The order of the low levels of two electrons on charges 3/2, 1 and 3/2 (line, R = 2.5 bohr)

Two electrons move in the continuum around fixed point charges: X(1), X(2) and X(3) lie on a line in that order, with spacing R, where R = 2.5. In atomic units Ĥ = h₁ + h₂ + 1/r₁₂, with h = −∇²/2 − (3/2)/r_X(1) − 1/r_X(2) − (3/2)/r_X(3). Energies omit the Coulomb energy among the centres, 2·(3/2)/2.5 + (9/4)/5 = 1.65. The point group is D∞h, of whose rotations about the z axis only multiples of 45° are used to sort the states. Levels are numbered 1¹Σg⁺, 2¹Σg⁺, … in each sector. How much of their order can be proved?

Bounds are rounded outwards (lower ones down, upper ones up). Gaps come from the printed numbers.

The states of h below −0.51 are counted by the eigenvalues above 1 of its Birman–Schwinger kernel. Expanding that in 1155 Sturmians, with a bound on the rest, shows that eigenvalue number 18 is at most 0.96, so there are only 17: 4×σg + 3×σu + 3×πu + πg + δg. Gaussian orbitals |i⟩ approximate those, and 3×σg + πg + 2×σu + δg + 2×πu more allow for correlation. Bounds on their residuals prove h ≥ Σ eᵢ|i⟩⟨i| − 0.51(1 − P), where P projects on all 30. These are the main ones used below, with their radius about the centre of charge, their mean inverse distance from each kind of centre (which shows where they sit) and their e:

orbital | √⟨r²⟩ | ⟨1/r_X(1)⟩ | ⟨1/r_X(2)⟩ | e
1σg | 2.31 | 0.73 | 0.61 | −1.9057
1σu | 2.62 | 0.86 | 0.42 | −1.8306
2σg | 2.02 | 0.57 | 0.97 | −1.4732
1πu | 2.77 | 0.34 | 0.45 | −0.9982
3σg | 3.8 | 0.30 | 0.37 | −0.8138

Without repulsion a configuration has its bare energy, the sum of its e. A state with an electron outside P is only known to lie above −1.9057 − 0.51 = −2.4157, a ceiling on every bound from these orbitals. Bazley's projection restores part of the repulsion: by Cauchy–Schwarz, 1/r₁₂ is at least the operator that is (Q r₁₂ Q)⁻¹ on a set Q of configurations and 0 elsewhere, so that replacement lowers every level. Here Q holds all 900 products, and the true Ĥ in the same space gives upper bounds (7.9 s). Each gap is relative to the level's distance below the one-electron ion at −1.905.

level | leading configuration (uncertified) | its bare energy | lower | upper | gap
1¹Σg⁺ | (1σg)² 61% | −1.9057 − 1.9057 = −3.8114 | −3.507 | −3.504 | 0.19%
1³Σu⁺ | 1σg 1σu 97% | −1.9057 − 1.8306 = −3.7363 | −3.500 | −3.498 | 0.13%
1¹Σu⁺ | 1σg 1σu 69% | −1.9057 − 1.8306 = −3.7363 | −3.134 | −3.115 | 1.6%
2¹Σg⁺ | (1σu)² 35% | −1.8306 − 1.8306 = −3.6612 | −3.115 | −3.095 | 1.7%
1³Σg⁺ | 1σg 2σg 98% | −1.9057 − 1.4732 = −3.3789 | −3.015 | −3.009 | 0.54%
2³Σu⁺ | 1σu 2σg 96% | −1.8306 − 1.4732 = −3.3038 | −2.958 | −2.952 | 0.57%
3¹Σg⁺ | 1σg 2σg 58% | −1.9057 − 1.4732 = −3.3789 | −2.769 | −2.718 | 6.3%
2¹Σu⁺ | 1σu 2σg 61% | −1.8306 − 1.4732 = −3.3038 | −2.746 | −2.697 | 6.2%
1³Πu | 1σg 1πu 89% | −1.9057 − 0.9982 = −2.9039 | −2.607 | −2.604 | 0.43%
1¹Πu | 1σg 1πu 83% | −1.9057 − 0.9982 = −2.9039 | −2.586 | −2.582 | 0.59%
1¹Πg | 1σu 1πu 72% | −1.8306 − 0.9982 = −2.8288 | −2.560 | −2.557 | 0.46%
1³Πg | 1σu 1πu 77% | −1.8306 − 0.9982 = −2.8288 | −2.554 | −2.551 | 0.46%
2³Σg⁺ | 1σg 3σg 83% | −1.9057 − 0.8138 = −2.7195 | −2.479 | −2.474 | 0.88%
4¹Σg⁺ | 1σg 3σg 74% | −1.9057 − 0.8138 = −2.7195 | −2.479 | −2.471 | 1.4%
3¹Σu⁺ | 1σu 3σg 42% | −1.8306 − 0.8138 = −2.6444 | −2.448 | −2.444 | 0.74%
3³Σu⁺ | 1σu 3σg 38% | −1.8306 − 0.8138 = −2.6444 | −2.447 | −2.443 | 0.74%

The same calculation puts every other level at −2.429 or above, so exactly 7·1 + 2·2 + 5·3 + 2·6 = 38 states lie lower, counting each level's spin and spatial degeneracy. The proved order is 1¹Σg⁺ < 1³Σu⁺ < {1¹Σu⁺, 2¹Σg⁺} < 1³Σg⁺ < 2³Σu⁺ < {3¹Σg⁺, 2¹Σu⁺} < 1³Πu < 1¹Πu < 1¹Πg < 1³Πg < {2³Σg⁺, 4¹Σg⁺} < {3¹Σu⁺, 3³Σu⁺}, with overlapping enclosures in braces. Repulsion puts 2³Σu⁺ below 3¹Σg⁺, although 1σu 2σg starts 0.0751 above 1σg 2σg.

Separate Temple–Lehmann bounds with correlated Gaussians narrow 1¹Σg⁺ to [−3.50502438, −3.50501977], 1³Σu⁺ to [−3.49815086, −3.49814876] and 1¹Σu⁺ to [−3.1175136, −3.1174999]. That sharpens the order to 1¹Σg⁺ < 1³Σu⁺ < 1¹Σu⁺ < 2¹Σg⁺ < 1³Σg⁺ < 2³Σu⁺ < {3¹Σg⁺, 2¹Σu⁺} < 1³Πu < 1¹Πu < 1¹Πg < 1³Πg < {2³Σg⁺, 4¹Σg⁺} < {3¹Σu⁺, 3³Σu⁺}.

Where one configuration makes up at least half of both a triplet and a singlet of the same symmetry, the best of these enclosures test Hund's rule. The means are those of the pure configuration in each spin:

configuration | levels | ⟨r₁₂⟩ | ⟨1/r₁₂⟩ | singlet − triplet | lower level
1σg 1σu | 1³Σu⁺, 1¹Σu⁺ | 4.40, 1.69 | 0.250, 0.826 | [0.38063516, 0.38065096] | triplet
1σg 2σg | 1³Σg⁺, 3¹Σg⁺ | 2.92, 2.55 | 0.384, 0.644 | [0.240, 0.297] | triplet
1σu 2σg | 2³Σu⁺, 2¹Σu⁺ | 3.44, 2.51 | 0.356, 0.576 | [0.206, 0.261] | triplet
1σg 1πu | 1³Πu, 1¹Πu | 3.48, 3.22 | 0.338, 0.398 | [0.018, 0.025] | triplet
1σu 1πu | 1³Πg, 1¹Πg | 3.58, 3.54 | 0.328, 0.356 | [−0.009, −0.003] | singlet
1σg 3σg | 2³Σg⁺, 4¹Σg⁺ | 4.18, 4.13 | 0.278, 0.312 | [−0.005, 0.008] | undecided